Error bounds on the π population of C6 in pyrazinium

Pyrazinium, C₄H₅N₂⁺, is the planar ring NH–CH–CH–N–CH–CH, numbered 1 to 6 in that order. The ring atoms lie on a circle in the yz plane, with z pointing from its centre to N1 and numbers increasing from +z towards +y, and outside bonds are radial. Its bonds, and their symmetric copies, are N1–C2 = 1.34, C2–C3 = 1.40, C3–N4 = 1.33, N–H = 1.01 and C–H = 1.09 Å. Ĥ is the Coulomb Hamiltonian of 6 π electrons (36 more are frozen) in 6 orbitals: π₁² π₂² π₃² of Hartree–Fock (RHF) in cc-pVDZ, and the 3 virtual π combinations closest to the STO-3G space. Its rounded integrals define a finite-basis problem, not the continuum one. Energies are in mEh, with totals counted from E(RHF) = −263.053 Eh. The Fock levels are π₁ −824 (48% on N1), π₂ −671 (42% on N4), π₃ −569 (27% each on C2 and C6), π₄ −73 (29% on N4), π₅ −3 (27% each on C3 and C5) and π₆ 200. Percentages are uncertified weights of orbitals on atoms and, below, of vectors in excitations i → a of the RHF determinant (only the largest are listed).

ψ is the lowest of 95 ¹A₁ states (in C₂v), and A is the π population of C6, the number of electrons in its atomic orbital, averaged over its C₂v images. Operators are projected on these states. Atomic orbitals are the valence STO-3G functions, projected on the active orbitals and Löwdin-orthogonalized. Enclose ⟨A⟩ in ψ from the means E, a and standard deviations σ, Δ of Ĥ, A in trial states φ: the normalized Møller–Plesset wavefunctions through a given order. A sharp floor under the second level may be used. Bounds are rounded outwards. Widths are taken from the printed bounds; other table entries, intermediate steps and diagnostics use unrounded values.

As an exception, ratios quoted in the text come from the printed numbers. Bounds on sin θ and the margin after ± are rounded up, and the worst-case cos θ down.

The one-electron matrix of A has the rounded eigenvalues 0 (×4), 0.5 (×2). Filling the unrounded ones from either end with 3 pairs gives A₋ = 0 ≤ A ≤ A₊ = 2. Shell by shell, RHF gives 2×0.1654 (π₁) + 2×0.0031 (π₂) + 2×0.2735 (π₃) ≈ 0.884. The determinant's Δ² = 2×0.249² (π₃ → π₅) + 2×0.178² (π₁ → π₄) + 2×0.152² (π₁ → π₆) + … ≈ 0.485², and its σ² = 241² is 15% π₂ π₃ → π₄ π₅, 12% π₃² → π₅² and 12% π₂² → π₄². The second ¹A₁ level (34% π₃ → π₅), rounded down, is β = 276. A verified Cholesky factorization of Ĥ − β plus a rank-one term proves that only ψ lies below it (this step needs the whole matrix, and is not timed below).

Write ψ = φ cos θ + χ sin θ, with χ ⊥ φ. Any admixture of levels above β adds to the spread of φ's energy, so (Temple, Eckart) tan θ ≤ σ/(β − E), which for order 1 is 103.6/(276 + 57.4): at worst, sin θ = 0.297 and cos θ = 0.9548. If B ⪰ 0 has mean b in φ, Cauchy–Schwarz gives ⟨B⟩ ≥ ⟨ψ|B|φ⟩²/b ≥ (b cos θ − Δ sin θ)²/b for a positive bracket (Weinhold). Here a = 0.886 and Δ = 0.4560. For B = A the bracket is 0.886×0.9548 − 0.4560×0.297 = 0.711, so ⟨A⟩ ≥ 0.711²/0.886 ≈ 0.57. For B = 2 − A the bracket is 1.114×0.9548 − 0.4560×0.297 = 0.928, so ⟨A⟩ ≤ 2 − 0.928²/1.114 ≈ 1.23. Without Δ, the bound a ± (A₊ − A₋) sin θ = 0.886 ± 0.594 is 1.8 times as wide.

The same steps for each trial state, with the milliseconds taken to find it, give:
φ | dimension | ms | E | σ | a | Δ | sin θ ≤ | lower | upper
RHF | 1 | <0.1 | 0.0 | 241 | 0.884 | 0.485 | 0.658 | 0.13 | 1.76
order 1 | 31 | <0.1 | −57.4 | 104 | 0.886 | 0.456 | 0.297 | 0.57 | 1.23
order 2 | 89 | 0.1 | −68.1 | 56.1 | 0.896 | 0.440 | 0.161 | 0.73 | 1.07
order 3 | 95 | 0.2 | −71.3 | 32.4 | 0.903 | 0.431 | 0.0929 | 0.81 | 1.00
order 4 | 95 | 0.2 | −72.3 | 18.7 | 0.907 | 0.427 | 0.0537 | 0.859 | 0.956
order 6 | 95 | 0.3 | −72.7 | 5.97 | 0.909 | 0.423 | 0.0172 | 0.894 | 0.925
order 8 | 95 | 0.3 | −72.7 | 1.70 | 0.9096 | 0.423 | 0.00489 | 0.9054 | 0.9138

The RHF value, 0.88408, is first excluded by order 6, and order 8 proves that correlation in this space raises ⟨A⟩ by 0.0213 to 0.0298. The width at order 8 is 33% of 0.0255, the distance from RHF's 0.8841 to the uncertified true 0.9096.

Diagonalization (uncertified) gives E₀ = −72.75 and ⟨A⟩ = 0.90957, and locates the slack. For some of the trial states, the table compares the bound on sin θ that an exact E₀ would allow with the true value, and then shows what the error χ is made of and how much it changes ⟨A⟩:
φ | E − E₀ | Eckart's √((E − E₀)/(β − E₀)) | true sin θ | χ | cosine of χ and (A − a)φ | linear term, sin 2θ ⟨χ, Aφ⟩ | ⟨A⟩ − a
order 1 | 15 | 0.21 | 0.16 | 81% doubles | 0.16 | 0.023 | 0.023
order 2 | 4.6 | 0.12 | 0.088 | 72% doubles | 0.17 | 0.013 | 0.013
order 3 | 1.5 | 0.066 | 0.050 | 66% doubles | 0.14 | 0.0060 | 0.0062
order 4 | 0.47 | 0.037 | 0.028 | 60% doubles | 0.099 | 0.0024 | 0.0025
order 6 | 0.042 | 0.012 | 0.0082 | 50% doubles | 0.028 | 0.00020 | 0.00020

At order 2, the bound on sin θ is 1.8 times the truth: it allows for an error only 349 above E₀, while the root-mean-square excitation is 637. For order 2, (A − a)φ is 95% singles and χ mainly doubles, and taking the two as parallel overstates the linear term 5.9-fold.

With order 8's sin θ ≤ 0.00489, the same quantity at some other places (* averaged over equivalent places) is bounded too:
place | range | RHF | a | Δ | lower | upper
N1 | [0, 2] | 1.402 | 1.349 | 0.581 | 1.343 | 1.355
C3* | [0, 2] | 0.9319 | 0.9252 | 0.429 | 0.9210 | 0.9295
N4 | [0, 2] | 0.966 | 0.981 | 0.593 | 0.975 | 0.988

This proves the order C6 < C3 < N4 < N1.